Temple and Lehmann bounds for an attractive power law in the s wave

In the continuum in three dimensions, H = −∇² + V(r) (ħ = 1, mass ½), with V(r) = −1/r^(1/4). Bound the lowest level E with ℓ = 0, using N-term polynomials in r times r e^(−0.3r) or in r² times r e^(−0.03r²) as reduced radial functions. Errors are relative to the binding energy.

Bounds are rounded outwards (lower ones down, upper ones up), and Temple's parameter ρ is rounded down. Errors and the gap come from the printed numbers.

Temple's bound, E ≥ ⟨H⟩ − σ²/(ρ − ⟨H⟩) with σ² = ⟨H²⟩ − ⟨H⟩², follows from (H − E)(H − ρ) ≥ 0. It needs a ρ above ⟨H⟩ and no higher than the rest of this sector's spectrum. Interval arithmetic shows V ≥ −0.4577 − 1.1/r. That Coulomb potential, a constant plus −b/r with b = 1.1, adds −b²/(2n + 2)² to that constant for n nodes. It therefore has its second level at −0.4577 − (1.1/4)² ≈ −0.53333, so take ρ = −0.534. For reference, node counting gives −0.621365001 < E < −0.621365000. The tables give the N-term Ritz upper bound, that state's variance and Temple bound, and Lehmann's lower bound. Brackets give errors from the middle of the node count's interval.

For u = r e^(−0.3r), Hu/u = 0.6/r − 1/r^(1/4) − 0.09. ⟨1/r⟩ = 0.3 and ⟨1/r^(1/4)⟩ ≈ 0.707768, so ⟨H⟩ ≈ −0.617768. The square is 0.36/r² − 1.2/r^(5/4) − 0.108/r + 1/√r + 0.18/r^(1/4) + 0.0081, so ⟨H²⟩ ≈ 0.06480000 − 0.29119598 − 0.03240000 + 0.51485132 + 0.12739824 + 0.00810000 ≈ 0.3915536 and σ² ≈ 0.009916. Temple subtracts 0.009916/0.08377 ≈ 0.1184.
With u normalized and ru added, the matrices of 1, H and H² are S ≈ [[1, 5], [5, 33.3333]], H ≈ [[−0.617768, −3.09394], [−3.09394, −19.2746]] and G ≈ [[0.391554, 1.87297], [1.87297, 11.4788]]. From the unrounded entries, Ritz's equation is λ² + 1.07130λ + 0.280175 ≈ 0. Lehmann's bound, the best Temple bound in the span, is the root below ρ of det(G − ρH − λ(H − ρS)), here λ² − 0.0548120λ − 0.434014 ≈ 0.
N | Ritz | its σ² | its Temple bound | Lehmann
1 | −0.6177 (0.59%) | 0.00992 | −0.737 (19%) | −0.737 (19%)
2 | −0.6177 (0.59%) | 0.00925 | −0.729 (17%) | −0.632 (1.7%)
3 | −0.62056 (0.13%) | 0.00223 | −0.647 (4.1%) | −0.6255 (0.67%)
4 | −0.621290 (0.012%) | 0.000354 | −0.6254 (0.65%) | −0.62228 (0.15%)
6 | −0.62136422 (0.00013%) | 0.0000505 | −0.62195 (0.094%) | −0.62161 (0.039%)
8 | −0.62136442 (0.000093%) | 0.0000395 | −0.62182 (0.073%) | −0.62153 (0.027%)
At N = 8 (90 ms), the Ritz state's innermost 1% of probability carries 98% of σ², and its outermost 1% carries under 1%. The node count's ρ = −0.497 would take Lehmann's bound to −0.62147 (0.017%).

For u = r e^(−0.03r²), Hu/u = −1/r^(1/4) + 0.18 − 0.0036r². ⟨1/r^(1/4)⟩ ≈ 0.705641 and ⟨r²⟩ = 25, so ⟨H⟩ ≈ −0.615641. The square is 1/√r − 0.36/r^(1/4) + 0.0324 + 0.0072r^(7/4) − 0.001296r² + 0.00001296r⁴, so ⟨H²⟩ ≈ 0.5061905 − 0.2540306 + 0.0324000 + 0.1164307 − 0.0324000 + 0.0135000 ≈ 0.3820906 and σ² ≈ 0.003077. Temple subtracts 0.003077/0.08164 ≈ 0.03769.
Adding r²u gives S ≈ [[1, 25], [25, 1041.67]], H ≈ [[−0.615641, −15.4209], [−15.4209, −571.349]] and G ≈ [[0.382091, 9.57314], [9.57314, 325.132]]. From the unrounded entries, Ritz's equation is λ² + 1.05983λ + 0.273458 ≈ 0. Lehmann's is λ² + 1.01522λ + 0.236505 ≈ 0.
N | Ritz | its σ² | its Temple bound | Lehmann
1 | −0.6156 (0.93%) | 0.00308 | −0.654 (5.3%) | −0.654 (5.3%)
2 | −0.6156 (0.93%) | 0.00307 | −0.654 (5.3%) | −0.654 (5.3%)
3 | −0.6200 (0.22%) | 0.00165 | −0.640 (3.0%) | −0.637 (2.5%)
4 | −0.6201 (0.20%) | 0.00153 | −0.638 (2.7%) | −0.637 (2.5%)
6 | −0.62090 (0.075%) | 0.00100 | −0.633 (1.9%) | −0.6312 (1.6%)
8 | −0.62112 (0.039%) | 0.000731 | −0.6296 (1.3%) | −0.6288 (1.2%)
At N = 8 (80 ms), the Ritz state's innermost 1% of probability carries 62% of σ², and its outermost 1% carries 2%.

With ρ = −0.534, the tables give at best −0.62153 ≤ E ≤ −0.62136442, a gap of 0.027%.